Rydberg blockade on a line of 24, at detuning Δ = 1.5

24 atoms are numbered along a line, and first and second neighbours are blockaded. No such pair may be doubly excited. In units of half the Rabi frequency, H = −Σ σˣᵢ − Δk on the allowed configurations, where k counts excited atoms and Δ = 1.5. Bound the lowest energy E₀.

Bounds, including those on Hψ/ψ, ⟨k⟩ and the cliques' levels, are rounded outwards (lower ones down, upper ones up). Widths come from the printed bounds.

Keeping the blockade only inside the cliques {1,2,3}, {4,5,6}, {7,8,9}, {10,11,12}, {13,14,15}, {16,17,18}, {19,20,21}, {22,23,24} enlarges the space, which can only lower the energy. Each clique is then a superatom whose drive grows as √size, with lowest level −(1.5 + √(2.25 + 4×3))/2 > −2.638, so E₀ ≥ −8×2.638 = −21.104.

Off-diagonal elements are ≤ 0, so E₀ ≥ min Hψ/ψ for any ψ > 0 (Barta). The N(k) configurations with k excitations leave at most F(k) atoms free to be excited. Take ψ = 0.88ᵏ. Then Hψ/ψ (last column) is lowest for an excited set that leaves the most free:
k | N | such a set | its free atoms | F | −k/0.88 − 1.5k − 0.88F ≥
0 | 1 | {} | {1…24} | 24 | −21.12
1 | 24 | {1} | {4…24} | 21 | −21.12
2 | 231 | {1,4} | {7…24} | 18 | −21.12
3 | 1140 | {1,4,7} | {10…24} | 15 | −21.11
4 | 3060 | {1,4,7,10} | {13…24} | 12 | −21.11
5 | 4368 | {1,4,7,10,13} | {16…24} | 9 | −21.11
6 | 3003 | {1,4,7,10,13,16} | {19…24} | 6 | −21.1
7 | 792 | {1,4,7,10,13,16,19} | {22,23,24} | 3 | −21.1
8 | 45 | {1,4,7,10,13,16,19,22} | {} | 0 | −21.1
So this ψ gives E₀ ≥ −21.12. From above, ψ = 0.9ᵏ weights the rows by N×0.81ᵏ ≈ 1, 19.4, 152, 606, 1317, 1523, 848, 181, 8.34. The unrounded weights give ⟨k⟩ ≥ 4.606, so E₀ ≤ −(1.5 + 2/0.9)⟨k⟩ ≤ −17.14.

Now let ψ be any function of k. Barta gives E₀ ≥ −21.1 if every ratio r(k) = ψ(k+1)/ψ(k) has F(k)r(k) ≤ 21.1 − 1.5k − k/r(k−1). Rounding each down:
  r(0) = 21.1/24 → 0.87916
  r(1) = (21.1 − 1.5 − 1/0.87916)/21 → 0.87916
  r(2) = (21.1 − 3 − 2/0.87916)/18 → 0.87917
  r(3) = (21.1 − 4.5 − 3/0.87917)/15 → 0.87917
  r(4) = (21.1 − 6 − 4/0.87917)/12 → 0.87918
  r(5) = (21.1 − 7.5 − 5/0.87918)/9 → 0.8792
  r(6) = (21.1 − 9 − 6/0.8792)/6 → 0.87926
  r(7) = (21.1 − 10.5 − 7/0.87926)/3 → 0.87958
and finally 21.1 − 12 − 8/0.87958 ≈ 0.0047 ≥ 0. This is a tridiagonal eigenproblem with squared off-diagonals (k+1)F(k) = 24, 42, 54, 60, 60, 54, 42, 24. Rayleigh's upper bound replaces F(k) by its mean (k+1)N(k+1)/N(k), giving 24, 2²×231/24 ≈ 38.5, 3²×1140/231 ≈ 44.4, 4²×3060/1140 ≈ 42.9, 5²×4368/3060 ≈ 35.7, 6²×3003/4368 ≈ 24.8, 7²×792/3003 ≈ 12.9, 8²×45/792 ≈ 3.64.

Barta's and Rayleigh's bounds, each optimized separately, with parameters counted after symmetry and widths relative to the 5.8984 that driving provably gains below −12:
  ψ(k), from the two tridiagonal eigenvalues (8 parameters): [−21.0997, −17.2057], 66%
  a factor per excited atom (12 parameters): [−21.0997, −17.6522], 58%
  × a function of k (19 parameters, 0.1 s): [−20.4262, −17.6756], 47%
  × a factor per free atom (30 parameters, 0.4 s): [−18.6090, −17.8502], 13%
  × pair factors at distance 2 in the blockade graph (40 parameters, 1 s): [−18.2347, −17.8641], 6.3%
  eigenvector (all 12,664 configurations): [−17.8985, −17.8984]

Eigenvectors also give E₀ ≥ −16.6039 at Δ = 1.25 and −19.3082 at 1.75. By concavity in Δ, the ground state's ⟨k⟩ lies between 4(17.8984 − 16.6039) = 5.178 and 4(19.3082 − 17.8984) = 5.6392.